Free energy of the Blume–Capel model on a two-dimensional net with coordination 6 and 8

The infinite net has sites A, B and C in each cell (x,y). The bonds are A–B, A–B(1,0), A–B(1,−1), A–C, A–C(0,−1), A–C(1,−1), B–B(1,0), B–C, B–C(−1,0), B–C(0,−1) and their translates, where a bare letter means cell 0. Each site has a spin σ = +1, 0 or −1. The Boltzmann weight has a factor (5/6)^(σᵢσⱼ) for each bond and 2^(σᵢ²) for each site. Z sums these weights on a box of N sites with free boundaries. Bound p = lim (ln Z)/N, which is −βf per site.

Bounds are rounded outwards (lower ones down, upper ones up). Gaps and percentages come from the printed numbers.

Give the states +, 0, − independent probabilities (2/5, 1/5, 2/5) on every site. By Gibbs–Bogoliubov, p is at least any state's entropy plus its mean log weight, here 1.0549 + (4/5) ln 2, so p ≥ 1.6094.

Order the sites by y, then x, then letter, and write the weight as a product of one factor W per site, which depends on that site and on a few earlier ones, its shield. Summing over the last site turns its W into a number R(shield), and so on backwards, so each site multiplies Z by between min R and max R. Moving a positive factor from some sites in one W to their translates in another leaves p unchanged, and can make R more even. Each site is numbered 0, and its shield 1, 2, … is the first k of its list, but always includes those before the semicolon, with which it interacts.
A: C(1,−1), B(1,−1), C(0,−1); C(−1,0), B(−1,0), A(−1,0), C(2,−1)
B: A, C(−1,0), B(−1,0), A(−1,0), C(0,−1); C(1,−1), C(2,−1)
C: B, A; C(−1,0), C(1,−1), C(2,−1), B(2,−1), C(−2,0)
Shield states are listed up to reversing all spins.

With nothing moved, only the sites that interact with site 0 matter.
A: W = (5/6)^(σ₀σ₁ + σ₀σ₂ + σ₀σ₃) · 2^(σ₀²), so R(+++) = 1.157 + 1 + 3.456 = 5.613, R(++0) = R(+0+) = R(0++) = 1.389 + 1 + 2.880 = 5.269, R(+0−) = R(+−0) = R(0+−) = R(000) = 2×2.000 + 1 = 5.000, and otherwise R = 5.067.
B: W = (5/6)^(σ₀σ₁ + σ₀σ₂ + σ₀σ₃ + σ₀σ₄ + σ₀σ₅) · 2^(σ₀²). The 122 sums run from R(++0−−) = 2×2.000 + 1 = 5.000 to R(+++++) = 0.8038 + 1 + 4.9766 ≈ 6.780.
C: W = (5/6)^(σ₀σ₁ + σ₀σ₂) · 2^(σ₀²), so R(++) = 25/18 + 1 + 72/25 = 2371/450, R(+0) = R(0+) = 5/3 + 1 + 12/5 = 76/15, R(+−) = R(00) = 2×2 + 1 = 5.
Hence, rounding outwards, 5.000 × 5.000 × 5 ≤ e^(3p) ≤ 5.614 × 6.781 × 2371/450, and 1.609 ≤ p ≤ 1.768.

At k = 2, move factors from 2,3 of A to 0,2 of B; 1,2 of A to 0,1 of C; 1,5 of B to 0,3 of A; 4,5 of B to 0,1 of A; 3,4 of B to 0,1 of B and 1,2 of C to 0,1 of B.
A: W = (5/6)^(σ₀σ₁ + σ₀σ₂ + σ₀σ₃) · 2^(σ₀²) · (33/34)^(σ₂σ₃) · (70/71)^(σ₁σ₂) · (31/30)^(σ₀σ₃) · (21/20)^(σ₀σ₁), so R(+++) = 5.207, R(++0) = 5.128, R(++−) = 5.135, R(+0+) = 5.161, R(+00) = 5.036, R(+0−) = 5.001, R(+−+) = 1.8897 + 1.0450 + 2.3116 ≈ 5.246, R(+−0) = 5.076, R(+−−) = 2.401 + 0.984 + 1.615 = 5.000, R(0++) = 5.069, R(0+0) = 5.067, R(0+−) = 5.154, R(00+) = 5.045, R(000) = 5.000.
B: W = (5/6)^(σ₀σ₁ + σ₀σ₂ + σ₀σ₃ + σ₀σ₄ + σ₀σ₅) · 2^(σ₀²) · (34/33)^(σ₀σ₂) · (30/31)^(σ₁σ₅) · (20/21)^(σ₄σ₅) · (26/25)^(σ₀σ₁ − σ₃σ₄) · (39/38)^(σ₀σ₁). The 122 sums run from R(+−0++) = 1.326 + 0.922 + 2.562 = 4.810 to R(+−−+−) = 2.806 + 1.128 + 1.815 = 5.749.
C: W = (5/6)^(σ₀σ₁ + σ₀σ₂) · 2^(σ₀²) · (71/70)^(σ₀σ₁) · (38/39)^(σ₁σ₂), so R(++) = 1.373 + 0.974 + 2.767 = 5.114, R(+0) = 1.6905 + 1 + 2.3662 ≈ 5.057, R(+−) = 2.082 + 1.026 + 2.024 = 5.132, R(0+) = 1.667 + 1 + 2.400 = 5.067, R(00) = 2×2.000 + 1 = 5.000.
Hence, rounding outwards, 4.999 × 4.809 × 5.000 ≤ e^(3p) ≤ 5.247 × 5.750 × 5.132, and 1.596 ≤ p ≤ 1.681.

Next, arbitrary moved factors are optimized for each side separately, the lower one by a local search. The upper bound is then the Markov entropy decomposition, which replaces the entropy per site by that of a site given its shield. Gaps are relative to Δ = p − 1.5607, the gain over uniformly random states, which is 0.0779 at the midpoint of the best bounds.
k | shield states | p ≥ | p ≤ | gap/Δ | time
2 | 141 | 1.620 | 1.655 | 45% | 0.2 s
3 | 150 | 1.626 | 1.650 | 31% | 0.2 s
4 | 204 | 1.628 | 1.649 | 27% | 0.4 s
5 | 366 | 1.628 | 1.649 | 27% | 0.3 s
6 | 1,095 | 1.6368 | 1.6405 | 4.7% | 3 s
7 | 3,282 | 1.6375 | 1.6396 | 2.7% | 12 s

Adding A(−1,0) for A, C(1,−1) for B and B(2,−1) for C at k = 6 divides the gap by 5.7, while adding B(−1,0) for A and C(2,−1) for C at k = 5 doesn't change it to the digits shown. The Bethe approximation, 1.6453, lies 7.3% of Δ above the best upper bound. At k = 5, the upper bound is 1.768 with nothing moved, 1.741 with one-site factors, 1.650 with pairs and 1.649 with triples, as with all factors.

The local distribution that attains the k = 7 upper bound has, uncertified, ⟨σᵢσⱼ⟩ = −0.092 and ⟨σᵢ²⟩ = 0.811, against 0 and 0.800 in the product state. With the weight 2^(σᵢ²) changed to w^(σᵢ²), w = 20/11 gives p ≤ 1.5631 and w = 11/5 gives p ≤ 1.7176. As p is convex in ln w, with slope ⟨σᵢ²⟩, chords to p ≥ 1.6375 prove 0.780 ≤ ⟨σᵢ²⟩ ≤ 0.841, averaged over sites.